Bounds on the addition energy of a seven-site cluster with 17 bonds in the Hubbard model

The seven sites have one orbital each, and the 17 bonds are 1–2–…–7, 1–3, 1–5, 1–6, 2–5, 2–6, 3–5, 3–6, 3–7, 4–6, 4–7 and 5–7. The Hamiltonian is H = −t Σ hᵢⱼ + U Σ nᵢ↑nᵢ↓, where hᵢⱼ = Σσ (c†ᵢσ cⱼσ + h.c.) hops along a bond. Here t = 1 and U = 8, so energies are in units of t.

E(N) is the lowest energy of this finite lattice model with N electrons and any spin. We bound Δ = E(5) + E(3) − 2E(4).

Bounds are rounded outwards (lower ones down, upper ones up, after a tiny safety margin that can shift even round values). Differences and percentages come from the printed numbers.

The one-electron levels are −5, −1, 1 (four times) and 2, so four free electrons close a shell below a gap of 2.000.

energy | N = 3 | N = 4 | N = 5 | second difference
free electrons | −11.000 | −12.000 | −11.000 | 2.000
least interaction energy | 0 | 0 | 0 | 0
best determinant found (upper bounds) | −9.010 | −8.081 | −6.138 | 1.014
numerical eigenvector (upper bounds) | −9.742 | −9.446 | −7.581 | 1.569

The numerical eigenvectors have spins 1/2, 0 and 1/2. To prove Δ > 0, lower bounds on E(3) and E(5) must add up to more than 2×(−9.446) = −18.892. For each N we minimize ⟨H⟩ over moments for which ⟨A†B⟩ is a positive semidefinite matrix and ⟨A†(Σnᵢ − N)⟩ = 0, averaging over the 48 permutations of the sites that preserve H, and verify the dual solution in interval arithmetic. For N = 3 and 5 every multiplet has a member with total Sᶻ = ½, so that is fixed too. Operators that lead to an impossible sector are set to annihilate the state. Rung 0 draws A and B from 1, cᵢσ, nᵢ, nᵢ↑nᵢ↓, cᵢ↑cᵢ↓ and the spins Sᵢ, and each later rung adds a family, all together with adjoints, spin-rotated images and i ↔ j.

rung | added | most moments | seconds | E(3) ≥ | E(4) ≥ | E(5) ≥ | Δ ≥ | Δ ≤
0 | – | 49 | 0.1 | −11.001 | −12.001 | −11.001 | −3.110 | 6.679
1 | nᵢ↓cᵢ↑ on the 7 sites | 67 | 0.2 | −9.898 | −9.868 | −8.496 | 0.498 | 2.413
2 | Sᶻᵢcⱼ↑ + S⁻ᵢcⱼ↓ on the 17 bonds | 163 | 0.4 | −9.788 | −9.518 | −7.733 | 1.371 | 1.713
3 | Sᶻᵢcₖ↑ + S⁻ᵢcₖ↓ on the 4 pairs i, k two bonds apart | 202 | 0.6 | −9.762 | −9.497 | −7.704 | 1.426 | 1.671
4 | nᵢcⱼ↑ on the 17 bonds | 318 | 1.8 | −9.743 | −9.461 | −7.645 | 1.504 | 1.599
5 | Sᵢ×Sⱼ on the 17 bonds | 334 | 2.9 | −9.743 | −9.461 | −7.645 | 1.504 | 1.599
6 | three-site density matrices, ρ ⪰ 0 on the 31 connected triples | 532 | 4.5 | −9.743 | −9.456 | −7.632 | 1.517 | 1.589
7 | c†c and cc on all 21 pairs (the D, Q and G conditions) | 575 | 5.8 | −9.743 | −9.453 | −7.621 | 1.528 | 1.583

Rung 1 is the first to prove Δ > 0. By the last, four electrons are favoured over both 3 and 5 for every chemical potential between −9.446 + 9.743 = 0.297 and −7.621 + 9.446 = 1.825. Rung 2 shows that the determinants' 1.014 is too low. The last brackets on the three energies are 0.001, 0.007 and 0.040 wide, which makes that on Δ 0.055 wide, or 3.5% of the trial states' |Δ|.

Rung 7 gives these bounds when it is told less about the sector.

rung 7 with | E(3) ≥ | E(4) ≥ | E(5) ≥ | Δ ≥ | Δ ≤
no condition on Sᶻ | −9.745 | −9.453 | −7.673 | 1.474 | 1.583
only ⟨Σnᵢ⟩ = N | −9.746 | −9.457 | −7.680 | 1.466 | 1.591

These are some of the last rung's uncertified moments, with the symmetry-averaged trial states' in brackets.

moment | N = 3 | N = 4 | N = 5
⟨n₁⟩ | 0.461 (0.461) | 0.695 (0.696) | 0.726 (0.720)
⟨n₃⟩ | 0.385 (0.385) | 0.406 (0.406) | 0.699 (0.706)
Σ⟨nᵢ↑nᵢ↓⟩ | 0.090 (0.090) | 0.152 (0.152) | 0.200 (0.200)

Around other electron numbers, rung 7 gives:

N | E(N) ≥ | E(N) ≤ | Δ ≥ | trial Δ | Δ ≤
2 | −9.241 | −9.240 | – | – | –
3 | −9.743 | −9.742 | 0.790 | 0.798 | 0.800
4 | −9.453 | −9.446 | 1.528 | 1.569 | 1.583
5 | −7.621 | −7.581 | 0.076 | 0.277 | 0.357
6 | −5.633 | −5.439 | 0.072 | 0.271 | 0.659
7 | −3.185 | −3.026 | 2.841 | 3.125 | 3.443
8 | 2.422 | 2.512 | – | – | –